Ising model on the stuffed honeycomb lattice, with J₁, J₁′, J₂, J₂′, J₃′ and J₄

The infinite stuffed honeycomb lattice consists of the integer points (x, y), of type A where x − y is divisible by 3 and B elsewhere, with metric R² = x² + xy + y². Each site has a spin σ = ±1, and H = Σ J σᵢσⱼ, counting each pair once, with couplings labelled by symmetry class.

class | R² | example | pairs per site
1 | 1 | (0,0) to (1,0), A–B | 2
1′ | 1 | (1,0) to (0,1), B–B | 1
2 | 3 | (2,0) to (0,1), B–B | 2
2′ | 3 | (0,0) to (1,1), A–A | 1
3′ | 4 | (−1,0) to (1,0), B–B | 1
4 | 7 | (0,0) to (2,1), A–B | 4

Bound the ground-state energy per site, E₀, for (J₁, J₁′, J₂, J₂′, J₃′, J₄) = (20, 21, 1, 3, 7, 4), (20, 10, 3, 3, −2, −1), (10, 10, 4, −4, 1, 2), (5, 2, 1, 1, −1, −1) and (−12, 10, 1, 2, 5, 2).

With spatial averages C = ⟨σᵢσⱼ⟩, the energy per site is E = 2J₁C₁ + J₁′C₁′ + 2J₂C₂ + J₂′C₂′ + J₃′C₃′ + 4J₄C₄. An inequality that holds in every state of a small cluster can be averaged over all the cluster's symmetry images. That makes it a linear constraint on these moments in any configuration, periodic or not. Below, a, b, c, … are the values on a cluster's sites, in order, and brackets give the classes of their pairs. Each step adds a constraint that the last optimum violates, and minimizes E again. The steps were picked from a wider search, with the final certificate known.

For (20, 21, 1, 3, 7, 4), E = 40C₁ + 21C₁′ + 2C₂ + 3C₂′ + 7C₃′ + 16C₄. Term by term, E ≥ −89 at the moments (C₁, C₁′, C₂, C₂′, C₃′, C₄) = (−1, −1, −1, −1, −1, −1).
On the equilateral triangle a (0,0), b (1,0), c (0,1) [ab, ac in class 1; bc in 1′], ⟨(a+b+c)²⟩ = 3 + 4C₁ + 2C₁′ ≥ 1, as the sum is odd, so L₁ = 1 + 2C₁ + C₁′ ≥ 0. It was −2 at the last optimum; now linear programming gives E ≥ −49 at (0, −1, −1, −1, −1, −1).
On the triangle a (0,0), b (0,1), c (2,1) [ab in 1; bc in 3′; ac in 4], (a+b+c)² ≥ 1 gives L₂ = 1 + C₁ + C₃′ + C₄ ≥ 0. It was −1; now E ≥ −42 at (0, −1, −1, −1, 0, −1).
On (0,0), (2,1), (1,2) [bc in 1′; ab, ac in 4], (a+b+c)² ≥ 1 gives L₃ = 1 + C₁′ + 2C₄ ≥ 0. It was −2; now E ≥ −33 at (−1, 1, −1, −1, 1, −1).
On (2,−1), (0,0), (1,1) [all pairs in class 2′], (a+b+c)² ≥ 1 gives L₄ = 1 + 3C₂′ ≥ 0. It was −2; now E ≥ −31 at (−1, 1, −1, −1/3, 1, −1).
On (2,0), (0,1), (1,2) [all pairs in class 2], (a+b+c)² ≥ 1 gives L₅ = 1 + 3C₂ ≥ 0. It was −2; now E ≥ −89/3 at (−1, 1, −1/3, −1/3, 1, −1).
On a (2,−1), b (−1,0), c (0,0), d (1,0), e (1,1) [ad, bc, cd, de in 1; ac, ae, ce in 2′; bd in 3′; ab, be in 4], ⟨(a+b+c+d+e)²⟩ = 5 + 8C₁ + 6C₂′ + 2C₃′ + 4C₄ ≥ 1, so L₆ = 2 + 4C₁ + 3C₂′ + C₃′ + 2C₄ ≥ 0. It was −4, but (0, −1, −1/3, −1/3, −1, 0) still reaches −89/3.
On a (0,0), b (1,0), c (0,1), d (2,1), e (1,2) [ab, ac in 1; bc, de in 1′; bd, ce in 2; be, cd in 3′; ad, ae in 4], ⟨(a+b+c+d+e)²⟩ = 5 + 4C₁ + 4C₁′ + 4C₂ + 4C₃′ + 4C₄ ≥ 1, so L₇ = 1 + C₁ + C₁′ + C₂ + C₃′ + C₄ ≥ 0. It was −4/3; now E ≥ −27 at (−2/3, 1/3, −1/3, 5/9, 1/3, −2/3).
The certificate is E + 27 = 15L₁ + 4L₂ + 4L₃ + L₆ + 2L₇, in which no term is negative. From above, a search of periodic cells suggests σ = −1 only where x − y ≡ 0, 1, 4 mod 6 (6-site cell). Per cell 6 of 12, 6 of 6, 0 of 12, 4 of 6, 6 of 6 and 12 of 24 pairs are antiparallel, and the moments are (0, −1, 1, −1/3, −1, 0), so E₀ = −27.
Relative to the ordering energy (a uniformly random configuration’s energy minus this one’s), 27, the gap went 230%, 81%, 56%, 22%, 15%, 9.9%, 9.9%, 0, and dropping one constraint reopens it to 111% (L₁), 20% (L₂), 30% (L₃), 9.9% (L₆) or 9.9% (L₇). The simpler choice of σ = −1 on type A and σ = +1 on type B has moments (−1, 1, 1, 1, 1, −1), so the certificate's nonzero term is L₇ = 2, and it lies 2·2 = 4 above the lower bound.

For (20, 10, 3, 3, −2, −1), E = 40C₁ + 10C₁′ + 6C₂ + 3C₂′ − 2C₃′ − 4C₄. With L₁ to L₇, E ≥ −39 at (−1, 1, −1/3, −1/3, 1, 1).
On (−1,0), (0,0), (0,1) [ab, bc in 1; ac in 2], (a+b+c)² ≥ 1 gives L₈ = 1 + 2C₁ + C₂ ≥ 0. It was −4/3; now E ≥ −31 at (−1, 1, 1, −1/3, 1, 1).
On (0,0), (1,0), (1,1) [ab, bc in 1; ac in 2′], (a+b+c)² ≥ 1 gives L₉ = 1 + 2C₁ + C₂′ ≥ 0. It was −4/3; now E ≥ −27 at (−1, 1, 1, 1, 1, 1).
On the sites of L₂, (a+b−c)² ≥ 1 gives L₁₀ = 1 + C₁ − C₃′ − C₄ ≥ 0. It was −2; now E ≥ −23 at (−1, 1, 1, 1, −1, 1).
On (0,0), (1,0), (2,1) [ab in 1; bc in 2; ac in 4], (a+b−c)² ≥ 1 gives L₁₁ = 1 + C₁ − C₂ − C₄ ≥ 0. It was −2, but (−1/3, −1/3, −1/3, −1/3, −1/3, 1) still reaches −23.
On (0,0), (2,1), (−1,2) [ac in 2′; ab, bc in 4], (a−b+c)² ≥ 1 gives L₁₂ = 1 + C₂′ − 2C₄ ≥ 0. It was −4/3; now E ≥ −22 at (−1/2, 0, 0, 0, 0, 1/2).
On a (1,0), b (2,0), c (0,1), d (1,1), e (2,1), f (0,2) [ad, bd, cd, de, df in 1; ab, ac, be, cf in 1′; ae, af, bc, ef in 2; bf, ce in 3′], ⟨(a+b+c+2d+e+f)²⟩ = 9 + 20C₁ + 8C₁′ + 8C₂ + 4C₃′ ≥ 1, so L₁₃ = 2 + 5C₁ + 2C₁′ + 2C₂ + C₃′ ≥ 0. It was −1/2; now E ≥ −107/5 at (−3/5, 1/5, 1/5, 1/5, 1/5, 1/5).
On the centred hexagon a (1,0), b (2,0), c (0,1), d (1,1), e (2,1), f (0,2), g (1,2) [ad, bd, cd, de, df, dg in 1; ab, ac, be, cf, eg, fg in 1′; ae, af, bc, bg, cg, ef in 2; ag, bf, ce in 3′], ⟨(a+b+c+3d+e+f+g)²⟩ = 15 + 36C₁ + 12C₁′ + 12C₂ + 6C₃′ ≥ 1, so L₁₄ = 7 + 18C₁ + 6C₁′ + 6C₂ + 3C₃′ ≥ 0. It was −4/5; now E ≥ −21 at (−2/3, 1/3, 1/3, 1/3, 1/3, 0).
The certificate is E + 21 = 7L₁ + (7/2)L₈ + 3L₉ + (7/2)L₁₀ + (1/2)L₁₁ + (1/2)L₁₄. Take σ = −1 only where x − y ≡ 0, 2, 4, 5, 7, 9 mod 12 (12-site cell). Per cell 20 of 24, 4 of 12, 8 of 24, 4 of 12, 4 of 12 and 24 of 48 pairs are antiparallel, which matches the optimum, so E₀ = −21.
Relative to the ordering energy, 21, the gap went 86%, 48%, 29%, 9.5%, 9.5%, 4.8%, 1.9%, 0, and dropping one constraint reopens it to 15% (L₁), 9.5% (L₈), 3.2% (L₉), 14% (L₁₀), 3.2% (L₁₁) or 1.9% (L₁₄). For general couplings the multipliers are J₁ − 2J₂ − J₂′ − J₃′ + 6J₄ on L₁, (3J₁ − 3J₁′ − 2J₂ − 3J₂′ − J₃′ + 10J₄)/2 on L₈, J₂′ on L₉, (J₁′ + 2J₂ + J₂′ − J₁ − J₃′ − 6J₄)/2 on L₁₀, (J₁ − J₁′ − 2J₂ − J₂′ + J₃′ − 2J₄)/2 on L₁₁ and (J₁′ + 2J₂ + J₂′ + J₃′ − J₁ − 6J₄)/6 on L₁₄. Varying J₁′ alone, the proof holds for 7 ≤ J₁′ ≤ 11. Below 7 the structure is beaten by σ = −1 on type A and σ = +1 on type B, with moments (−1, 1, 1, 1, 1, −1). Above 11 it is beaten by σ = −1 only where x + y ≡ 0 mod 2 (6-site cell), with moments (−1/3, −1/3, −1/3, −1/3, 1, −1/3).

For (10, 10, 4, −4, 1, 2), E = 20C₁ + 10C₁′ + 8C₂ − 4C₂′ + C₃′ + 8C₄. With L₁ to L₁₄, E ≥ −55/3 at (−1/3, −1/3, −1/3, 1, 1, −1/3).
On (0,0), (2,0), (1,1) [bc in 1; ac in 2′; ab in a further class 3, with R² = 4], (b+c−a)² ≥ 1 gives 1 + C₁ − C₂′ − C₃ ≥ 0. On a (1,−1), b (0,0), c (1,0), d (2,0), e (0,1) [ab, bc, be in 1; ac, cd, ce in 1′; ad, ae, de in 2; bd in 3], ⟨(a+b+c+d+e)²⟩ = 5 + 6C₁ + 6C₁′ + 6C₂ + 2C₃ ≥ 1, so 2 + 3C₁ + 3C₁′ + 3C₂ + C₃ ≥ 0. Adding these two cancels C₃ and leaves L₁₅ = 3 + 4C₁ + 3C₁′ + 3C₂ − C₂′ ≥ 0. It was −4/3; now E ≥ −52/3 at (−1/2, 0, 0, 1, 2/3, −1/2).
The certificate is E + 52/3 = (7/4)L₁ + 4L₃ + (15/4)L₈ + (1/3)L₁₄ + (3/4)L₁₅ + (13/4)(1 − C₂′). Take σ = −1 only where 4x − y ≡ 0, 1, 3, 6, 9, 11 mod 12 (12-site cell). Per cell 18 of 24, 6 of 12, 12 of 24, 0 of 12, 2 of 12 and 36 of 48 pairs are antiparallel, which matches the optimum, so E₀ = −52/3.
Relative to the ordering energy, 52/3, the gap went 5.8%, 0, and dropping one constraint reopens it to 1.9% (L₁), 23% (L₃), 11% (L₈), 0.96% (L₁₄) or 5.8% (L₁₅). As C₁ = −1/2 + (3/8)L₁ + (3/8)L₈ − (1/8)L₁₅ + (1/8)(1 − C₂′), any configuration within ε of E₀ has −1/2 − (1/6)ε ≤ C₁ ≤ −1/2 + (3/14)ε.

For (5, 2, 1, 1, −1, −1), E = 10C₁ + 2C₁′ + 2C₂ + C₂′ − C₃′ − 4C₄. With L₁ to L₁₅, E ≥ −19/3 at (−1/2, 1/3, 0, 0, 0, 1/2).
On (0,1), (3,1), (0,4) [all pairs in a further class 5, with R² = 9], (a+b+c)² ≥ 1 gives 1 + 3C₅ ≥ 0. On a (3,−2), b (0,0), c (1,0), d (0,1), e (1,1) [bc, bd, ce, de in 1; cd in 1′; be in 2′; ac in 3′; ab, ae in 4; ad in 5], ⟨(b+c+d+e−a)²⟩ = 5 + 8C₁ + 2C₁′ + 2C₂′ − 2C₃′ − 4C₄ − 2C₅ ≥ 1, so 2 + 4C₁ + C₁′ + C₂′ − C₃′ − 2C₄ − C₅ ≥ 0. Adding these two with weights 1 and 3 cancels C₅ and leaves L₁₆ = 7 + 12C₁ + 3C₁′ + 3C₂′ − 3C₃′ − 6C₄ ≥ 0. It was −1; now E ≥ −56/9 at (−4/9, 1/3, −1/9, 1/3, −1/9, 2/3).
On (1,−1), (3,0), (0,1) [ac in 2; ab, bc in 4], (a−b+c)² ≥ 1 gives L₁₇ = 1 + C₂ − 2C₄ ≥ 0. It was −4/9; now E ≥ −6 at (−1/2, 1/3, 0, 1/3, 0, 1/2).
On a (3,−2), b (0,0), c (1,0), d (0,1), e (1,1) [bc, bd, ce, de in 1; cd in 1′; be in 2′; ac in 3′; ab, ae in 4; ad in 5], ⟨(b+c+d+e−a)²⟩ = 5 + 8C₁ + 2C₁′ + 2C₂′ − 2C₃′ − 4C₄ − 2C₅ ≥ 1, so 2 + 4C₁ + C₁′ + C₂′ − C₃′ − 2C₄ − C₅ ≥ 0. On a (1,−2), b (−1,0), c (0,0), d (2,0), e (0,1) [bc, ce in 1; be, de in 2; ac in 2′; ab, cd in 3; ad, ae in 4; bd in 5], ⟨(b+c+d+e−a)²⟩ = 5 + 4C₁ + 4C₂ − 2C₂′ − 4C₄ + 2C₅ ≥ 1, so 2 + 2C₁ + 2C₂ − C₂′ − 2C₄ + C₅ ≥ 0. Adding these two cancels C₅ and leaves L₁₈ = 4 + 6C₁ + C₁′ + 2C₂ − C₃′ − 4C₄ ≥ 0. It was −2/3; now E ≥ −154/27 at (−5/9, 11/27, 1/9, 1/9, −1/27, 1/3).
On (−1,0), (0,0), (1,0) [ab, bc in 1; ac in 3′], (a+b+c)² ≥ 1 gives L₁₉ = 1 + 2C₁ + C₃′ ≥ 0. It was −4/27; now E ≥ −17/3 at (−7/12, 1/3, 1/6, 1/3, 1/6, 1/4).
The certificate is E + 17/3 = (1/2)L₈ + (1/12)L₁₄ + (1/3)L₁₆ + (1/2)L₁₈ + (1/4)L₁₉. Take σ = −1 only where 4x − y ≡ 0, 1, 2, 3, 7, 9, 10, 11, 16, 17, 18, 20 mod 24 (24-site cell). Per cell 36 of 48, 8 of 24, 24 of 48, 12 of 24, 12 of 24 and 32 of 96 pairs are antiparallel, and the moments are (−1/2, 1/3, 0, 0, 0, 1/3), so E₀ = −17/3.
Relative to the ordering energy, 17/3, the gap went 12%, 9.8%, 5.9%, 0.65%, 0, and dropping one constraint reopens it to 1.2% (L₈), 1.2% (L₁₄), 5.9% (L₁₆), 5.9% (L₁₈) or 0.65% (L₁₉). The simpler choice of σ = −1 only at (0,0), (1,0), (2,0), (0,1), (2,1), (0,2), (1,2), (2,2), (1,4), with periods (3,−3), (3,3) (18-site cell) has moments (−5/9, 5/9, 1/9, 1/9, 1/9, 1/3), so the certificate's nonzero term is L₁₄ = 4/3, and it lies (1/12)·(4/3) = 1/9 above the lower bound.

For (−12, 10, 1, 2, 5, 2), E = −24C₁ + 10C₁′ + 2C₂ + 2C₂′ + 5C₃′ + 8C₄. With L₁ to L₁₉, E ≥ −119/3 at (1, −1, 0, −1/3, −1, 0).
On the sites of L₁, (b+c−a)² ≥ 1 gives L₂₀ = 1 − 2C₁ + C₁′ ≥ 0. It was −2; now E ≥ −85/3 at (1, 1, −1/3, −1/3, −1, −1).
On the sites of L₁₉, (a−b+c)² ≥ 1 gives L₂₁ = 1 − 2C₁ + C₃′ ≥ 0. It was −2; now E ≥ −55/3 at (1, 1, −1/3, −1/3, 1, −1).
On the sites of L₁₂, (a+b+c)² ≥ 1 gives L₂₂ = 1 + C₂′ + 2C₄ ≥ 0. It was −4/3; now E ≥ −17 at (1/3, −1/3, −1/3, −1/3, −1/3, −1/3).
On a (1,−1), b (−1,0), c (0,0), d (1,0), e (0,1) [ac, bc, cd, ce in 1; ad, de in 1′; ab, ae, be in 2; bd in 3′], ⟨(a+b−c+d+e)²⟩ = 5 − 8C₁ + 4C₁′ + 6C₂ + 2C₃′ ≥ 1, so L₂₃ = 2 − 4C₁ + 2C₁′ + 3C₂ + C₃′ ≥ 0. It was −4/3; now E ≥ −145/9 at (1/3, −1/3, 1/9, −1/3, −1/3, −1/3).
On a (0,−1), b (−1,0), c (0,0), d (1,0), e (0,1) [ac, bc, cd, ce in 1; ab, de in 1′; ad, be in 2; ae, bd in 3′], ⟨(a+b−c+d+e)²⟩ = 5 − 8C₁ + 4C₁′ + 4C₂ + 4C₃′ ≥ 1, so L₂₄ = 1 − 2C₁ + C₁′ + C₂ + C₃′ ≥ 0. It was −2/9; now E ≥ −16 at (1/2, 0, 0, 0, 0, −1/2).
On a (1,−1), b (2,−1), c (0,0), d (1,0), e (2,0), f (3,0), g (0,1), k (1,1), l (2,1), m (0,2), o (1,2), add these lines, whose means follow the arrows:
  −(ab + cg + gk + km) − 2(ac + be + dk + ek + fl + kl + ko) − 3(bd + cd) − 5ef → −29C₁
  3(de + mo) + 2(el + lo) + ad + dg + gm → 13C₁′
  ag − eo − 2dm − 3ae → −5C₂
  2(bc + bf) + bk + fk → 6C₂′
  −do − 3em → −4C₃′
  4(af + fm) + 3co + 2(bm + cl) + bo + fg → 17C₄
  2cm + fo − ce − 2df → 0, in class 3
  2am − 2al → 0, in a further class 4′, with R² = 7
Over 2¹¹ states the least sum is −18, so L₂₅ = 18 − 29C₁ + 13C₁′ − 5C₂ + 6C₂′ − 4C₃′ + 17C₄ ≥ 0. It was −5; now E ≥ −43/3 at (1/2, 0, 0, 5/6, 0, −1/2).
The certificate is E + 43/3 = (7/6)L₃ + (5/6)L₂₀ + (8/3)L₂₁ + (11/3)L₂₄ + (1/3)L₂₅. Take σ = −1 only where x − y ≡ 0, 1, 2, 3, 5, 10 mod 12 (12-site cell). Per cell 8 of 24, 8 of 12, 8 of 24, 4 of 12, 8 of 12 and 32 of 48 pairs are antiparallel, and the moments are (1/3, −1/3, 1/3, 1/3, −1/3, −1/3), so E₀ = −43/3.
Relative to the ordering energy, 43/3, the gap went 177%, 98%, 28%, 19%, 12%, 12%, 0, and dropping one constraint reopens it to 6.3% (L₃), 3.1% (L₂₀), 28% (L₂₁), 9.7% (L₂₄) or 12% (L₂₅). The simpler choice of σ = −1 only where x − y ≡ 0, 1, 4 mod 6 (6-site cell) has moments (0, −1, 1, −1/3, −1, 0), so the certificate's nonzero term is L₂₅ = 2, and it lies (1/3)·2 = 2/3 above the lower bound.

The searches whose results were kept took 1 s.